The equation of state of the Kondo lattice model on a chain with four-rings and three sites per cell

Spin-½ electrons move on an infinite one-dimensional lattice with sites A, B and C in each cell. Each site i also has a localized spin ½, labelled i′. Each cell's bonds, with the far end's cell offset in brackets, are of three types:
  α: A–B
  β: A–C, B–C(1)
  γ: A–A(1), B–B(1)
Coordination numbers are 4 for A and B, and 2 for C.

  H = −Σ_bonds t T_ij + Σ_sites J_K S_i·S_i′,

with T_ij = Σ_σ (c†_iσ c_jσ + h.c.), n_i = n_i↑ + n_i↓ and S_i the spin at i. Here t = 1 and J_K = 6. Let e(n) be the ground-state energy per site at n electrons per site. What do bounds on it prove about the chemical potential, the charge gap at n = 1 and phase separation?

Bounds are rounded outwards (lower ones down, upper ones up), the lines' intercepts down and trial values Φ up; a tiny safety margin can shift even round values. Percentages come from the printed numbers.

Lower bounds come from Anderson's argument. In a symmetry-averaged state equivalent terms have equal means, so one cell of H − μ Σ n_i has the same mean as any cluster operator h with the same total coefficient for each type of term. That mean is at least the lowest level of h over all particle numbers, or the sum of these if several clusters share h. The equivalent sites are A ~ B. The coefficients are optimized on the sites A0 B0 C0 (I) and A0 B0 A1 (II), and then on A0 A1 B1 C1 A2, there with T_ij and S_i·S_j allowed on further pairs, in 3 s a point. Sites are named by position, so B1 is site B of cell 1. Upper bounds are from matrix-product states of bond dimension up to 56. The gap between the two is given relative to the energy that the upper bound gains over uncorrelated sites, filled at random so as to minimize just the on-site terms.

At n = 1, with sites numbered from 1 as listed, the coefficients on three sites round to
  h on I = −0.27 T_12 − 2 T_13 + 2.97 S_1·S_1′ + 6 S_3·S_3′.
  h on II = −0.73 T_12 − 2 T_13 + 8.71 S_1·S_1′ + 0.32 S_3·S_3′.
With 0, 1, 2, … electrons the lowest levels are about 0.00, −5.33, −7.410, −7.411, −7.410, −5.33, 0.00 on I; 0.00, −7.17, −7.506, −7.507, −7.506, −7.17, 0.00 on II. The proved minima give e ≥ [−7.4113 − 7.5068]/3 ≥ −4.973.

The table's other lower bounds, including all those on 5 sites, come from separate certificates that are not shown. Unless stated otherwise, what follows uses the better lower bound in each row. Each certificate holds at every density, as a line of slope μ below e(n).
n | lower bound, 3 sites | lower bound, 5 sites | upper bound | uncorrelated sites | gap | the better bound's line
1/6 | −1.186 | −1.159 | −1.070 | −0.750 | 28% | −0.001 − 6.948n
1/3 | −2.322 | −2.112 | −1.945 | −1.500 | 38% | −0.367 − 5.237n
1/2 | −3.274 | −2.917 | −2.765 | −2.250 | 30% | −0.616 − 4.603n
2/3 | −3.955 | −3.654 | −3.497 | −3.000 | 32% | −0.886 − 4.152n
5/6 | −4.518 | −4.299 | −4.146 | −3.750 | 39% | −1.618 − 3.218n
1 | −4.973 | −4.716 | −4.684 | −4.500 | 17% | −4.716
7/6 | −4.518 | −4.299 | −4.146 | −3.750 | 39% | −8.054 + 3.218n
Exactly, e(0) = 0 and e(2) = 0.

Since e is convex, its slopes on either side of n lie between those of any chords to a lower and a higher density. The best chords give:
  n = 1/6: μ ≥ (−1.159 − 0)/(1/6) ≥ −6.96 and μ ≤ (−2.765 + 1.159)/(1/3) ≤ −4.81
  n = 1/3: μ ≥ (−2.112 + 1.070)/(1/6) ≥ −6.26 and μ ≤ (−3.497 + 2.112)/(1/3) ≤ −4.15
  n = 1/2: μ ≥ (−2.917 + 1.070)/(1/3) ≥ −5.55 and μ ≤ (−4.146 + 2.917)/(1/3) ≤ −3.68
  n = 2/3: μ ≥ (−3.654 + 1.945)/(1/3) ≥ −5.13 and μ ≤ (−4.684 + 3.654)/(1/3) ≤ −3.09
  n = 5/6: μ ≥ (−4.299 + 2.765)/(1/3) ≥ −4.61 and μ ≤ (−4.684 + 4.299)/(1/6) ≤ −2.31
  n = 1: μ ≥ (−4.716 + 4.146)/(1/6) ≥ −3.42 and μ ≤ (−4.146 + 4.716)/(1/6) ≤ 3.42
  n = 7/6: μ ≥ (−4.299 + 4.684)/(1/6) ≥ 2.31 and μ ≤ (0 + 4.299)/(5/6) ≤ 5.16
The charge gap at n = 1, the jump of the slope, is at most 3.42 + 3.42 = 6.84. Chords cannot show that it is positive.

If two densities coexist, e is linear between them. That rules out these pairs, and any that enclose them:
  0 and 1/3: mixed with weights 1/2 and 1/2, they have energy at least −1.056, but e(1/6) ≤ −1.070;
  1/6 and 5/6: mixed with weights 1/2 and 1/2, they have energy at least −2.729, but e(1/2) ≤ −2.765;
  1/2 and 1: mixed with weights 1/3 and 2/3, they have energy at least −4.117, but e(5/6) ≤ −4.146;
  5/6 and 7/6: mixed with weights 1/2 and 1/2, they have energy at least −4.299, but e(1) ≤ −4.684;
  1 and 2: mixed with weights 5/6 and 1/6, they have energy at least −3.930, but e(7/6) ≤ −4.146.

At a given μ the density minimizes e − μn. A line a + sn and a trial value Φ of e − μn then require a + (s − μ)n ≤ Φ.
  At μ = −5 the state with n = 1/3 reaches −0.278, so n ≥ (−0.278 + 0.001)/(−6.948 + 5) ≥ 0.14 and n ≤ (−0.278 + 0.886)/(−4.152 + 5) ≤ 0.72.
  At μ = −3 the state with n = 1 reaches −1.684, so n ≥ (−1.684 + 0.886)/(−4.152 + 3) ≥ 0.69 and n ≤ (−1.684 + 4.716)/(0 + 3) ≤ 1.02.
  At μ = −1 the state with n = 1 reaches −3.684, so n ≥ (−3.684 + 1.618)/(−3.218 + 1) ≥ 0.93 and n ≤ (−3.684 + 4.716)/(0 + 1) ≤ 1.04.
  At μ = 1 the state with n = 1 reaches −5.684, so n ≥ (−5.684 + 4.716)/(0 − 1) ≥ 0.96 and n ≤ (−5.684 + 8.054)/(3.218 − 1) ≤ 1.07.